Counting the levels of CB¹⁰⁺ under −2.88 at R = 2.5

An electron in ℝ³ has H = −½Δ − 6/r_A − 5/r_B in atomic units, with A and B fixed 2.5 apart. How many states, not counting spin, lie below E = −2.88?

Intervals for energies are rounded outwards (lower ends down, upper ends up). The percentage comes from the printed numbers.

The united atom, of charge 11, has n < 55/12 there, or 1 + 4 + 9 + 16 = 30 states. The classical phase space holds 25.1. None of this is a proof.

With ξ = (r_A+r_B)/2.5, η = (r_B−r_A)/2.5 and axial angular momentum ±m, 2r_Ar_B(H + 2.88) splits into
X = −∂(ξ²−1)∂ + m²/(ξ²−1) + 9(ξ²−1) − 27.5ξ and Y = −∂(1−η²)∂ + m²/(1−η²) + 9(1−η²) − 2.5η.
Its positive prefactor keeps the number of negative directions, so each pair of eigenvalues with αᵢ + βⱼ < 0 is one level under −2.88, whose united-atom name has l = j+m and n = i+l+1. On Laguerre and Legendre series X and Y are diagonal plus squares. Dropping all squares gives αᵢ ≥ 6(2i+m+1) − m²/4 − 6325/144 and βⱼ ≥ l(l+1) − 2.5. Keeping the squares among the first N and L coefficients raises these floors, and setting the other coefficients to zero gives ceilings. That brackets the number of levels at each m:
N | L | m=0 | m=1 | m=2 | m≥3 | states | time
0 | 0 | 0–17 | 0–11 | 0–5 | 0–4 | 0–57 | 1 ms
2 | 3 | 6–16 | 5–8 | 2–3 | 0 | 20–38 | 4 ms
3 | 5 | 10–11 | 5–6 | 2 | 0 | 24–27 | 6 ms
4 | 7 | 10 | 5 | 2 | 0 | 24 | 6 ms

Here are the eigenvalues, each certified to a unit in its last place, and the last β with which each α has a negative sum. All of them grow with m, so the first empty m ends the list.
m = 0: α = −26.87, −18.76, −6.61, 8.61, …; β = 2.87, 6.78, 11.09, 16.70, 24.62, 34.58, …. −26.87 pairs up to 24.62 (1sσ to 5gσ); −18.76 pairs up to 16.70 (2sσ to 5fσ); −6.61 pairs up to 2.87 (3sσ).
m = 1: α = −24.58, −13.74, 0.16, …; β = 8.00, 11.36, 17.02, 24.81, …. −24.58 pairs up to 17.02 (2pπ to 4fπ); −13.74 pairs up to 11.36 (3pπ, 4dπ).
m = 2: α = −21.7, −8.8, …; β = 13.3, 17.9, 25.4, …. −21.7 pairs up to 17.9 (3dδ, 4fδ).
m = 3: α = −18.4, …; β = 19.8, …. No sum is negative.
That makes exactly 10 + 2×(5 + 2) = 24 states.

Compared with the united atom, 5gσ and 5fσ have sunk below −2.88 while 4sσ, 4pσ, 4pπ, 4dδ and 4fφ have risen above −2.88. The last level in is 4dπ, in [−3.143, −3.142], and the first out is 4pσ, in [−2.864, −2.863]. Phase space was 4.6% too high.

At R = 1.25, X's last terms become 2.25(ξ²−1) − 13.75ξ, and Y's 2.25(1−η²) − 1.25η.
m = 0: α = −19.09, −13.09, −6.76, 2.16, …; β = 1.06, 3.14, 7.15, 13.13, 21.13, …. −19.09 pairs up to 13.13 (1sσ to 4fσ); −13.09 pairs up to 7.15 (2sσ to 4dσ); −6.76 pairs up to 3.14 (3sσ, 4pσ).
m = 1: α = −18.8, −11.4, −3.2, …; β = 3.7, 7.3, 13.2, 21.2, …. −18.8 pairs up to 13.2 (2pπ to 4fπ); −11.4 pairs up to 7.3 (3pπ, 4dπ).
m = 2: α = −18.1, −9.4, 0.3, …; β = 7.9, 13.5, 21.3, …. −18.1 pairs up to 13.5 (3dδ, 4fδ); −9.4 pairs up to 7.9 (4dδ).
m = 3: α = −17.1, −7.3, …; β = 14.0, 21.6, …. −17.1 pairs up to 14.0 (4fφ).
m = 4: α = −15.9, …; β = 22.0, …. No sum is negative.
That makes exactly 9 + 2×(5 + 3 + 1) = 27 states. From R = 2.5, the list gains 4fφ, 4dδ and 4pσ but loses 5gσ and 5fσ.

At R = 5, X's last terms become 36(ξ²−1) − 55ξ, and Y's 36(1−η²) − 5η.
m = 0: α = −47.3, −28.2, −4.6, …; β = 6.4, 15.5, 26.6, 33.0, 40.5, 49.4, …. −47.3 pairs up to 40.5 (1sσ to 5gσ); −28.2 pairs up to 26.6 (2sσ to 4dσ).
m = 1: α = −39.0, −17.4, …; β = 17.7, 25.7, 34.7, 40.7, …. −39.0 pairs up to 34.7 (2pπ to 4fπ).
m = 2: α = −30.5, −6.6, …; β = 29.0, 35.6, …. −30.5 pairs up to 29.0 (3dδ).
m = 3: α = −21.7, …; β = 40.0, …. No sum is negative.
That makes exactly 8 + 2×(3 + 1) = 16 states. From R = 2.5, the list loses 3pπ, 3sσ, 4fδ, 4dπ and 5fσ.